Inner projections for two particles on a sphere, with van der Waals repulsion

Two spin-½ fermions on the surface of a sphere in ℝ³ have H = −½(∇₁² + ∇₂²) + V, with V = 8/r⁶ along the chord r, for unit radius. E is the lowest level of symmetry ³Pᵉ, whose states are functions of r times x₁y₂ − x₂y₁.

Bounds are rounded outwards (lower ones down, upper ones up). Gaps come from the printed numbers.

Write the state as f(r) times the free state with orbital momenta 1 and 1. On f, H = 2 + K + V, and means ⟨…⟩ have the weight r³(4 − r²) on [0, 2]. Here Krᵏ = ¼k(k + 6) rᵏ − k(k + 2) rᵏ⁻², so Kr = −3/r + (7/4)r and Kr² = −8 + 4r². Its levels are 0, 4, 10, … ⟨Krᵏ⟩ = 0 and ⟨r⟩ = 48/35 give ⟨r⁻¹⟩ = 4/5, ⟨r²⟩ = 2, ⟨r³⟩ = 64/21, ⟨r⁴⟩ = 24/5, ⟨r⁵⟩ = 256/33, ⟨r⁶⟩ = 64/5, ⟨r⁷⟩ = 3072/143, ⟨r⁸⟩ = 256/7, ⟨r⁹⟩ = 4096/65 and ⟨r¹⁰⟩ = 768/7.

Schwarz's inequality gives V ≥ |g⟩⟨g|/⟨g²/V⟩ for any g. Choosing g = (K − ε)f makes this weaker repulsion solvable: it lifts as many of K's levels above ε as the quadratic form G = ⟨fg⟩ + ⟨g²/V⟩ has negative directions. Try f = 1, with Kf = 0 and 1/V = r⁶/8:
⟨r⁶f²⟩ = ⟨r⁶⟩ = 64/5.
So G = (8/5)ε² − ε, negative from 0 to 0.625. Hence E − 2 ≥ 0.625.

At ε = 1.528, one level must be lifted:
f = 1 − 1.56r − 0.0418r²
g = 4.68/r − 1.1936 − 0.34632r − 0.1033296r²
⟨fg⟩ ≈ ⟨4.68/r − 8.4944 + 1.320072r + 0.4868221r² + 0.1756704r³ + 0.004319177r⁴⟩ ≈ −1.41026
⟨g²/V⟩ ≈ ⟨2.7378r⁴ − 1.396512r⁵ − 0.2271093r⁶ − 0.01755374r⁷ + 0.04582575r⁸ + 0.008946277r⁹ + 0.001334626r¹⁰⟩ ≈ 1.40989.
G ≈ −0.00037 < 0, so E − 2 ≥ 1.528. Bazley's projection on 1, 2, 4, 8 and 16 of K's eigenfunctions gives 0.625, 1.390, 1.576, 1.59324 and 1.5937574.

Building f from the first n of 1, r, r², …, with Rayleigh–Ritz in r², r³, r⁴, …, encloses E − 2. Gaps are relative to V's shift of this level, about 1.59.
n | lower | upper | gap | time
2 | 1.52 | 1.74 | 14% | 10 ms
3 | 1.528 | 1.617 | 5.6% | 10 ms
4 | 1.576 | 1.617 | 2.6% | 10 ms
6 | 1.5898 | 1.5964 | 0.42% | 20 ms
8 | 1.59335 | 1.59410 | 0.047% | 30 ms
12 | 1.593729 | 1.593796 | 0.0042% | 70 ms
16 | 1.5937618 | 1.5937652 | 0.00021% | 0.13 s
24 | 1.593763123 | 1.593763137 | 8.8×10⁻⁷% | 0.27 s
So 3.593763123 ≤ E ≤ 3.593763137.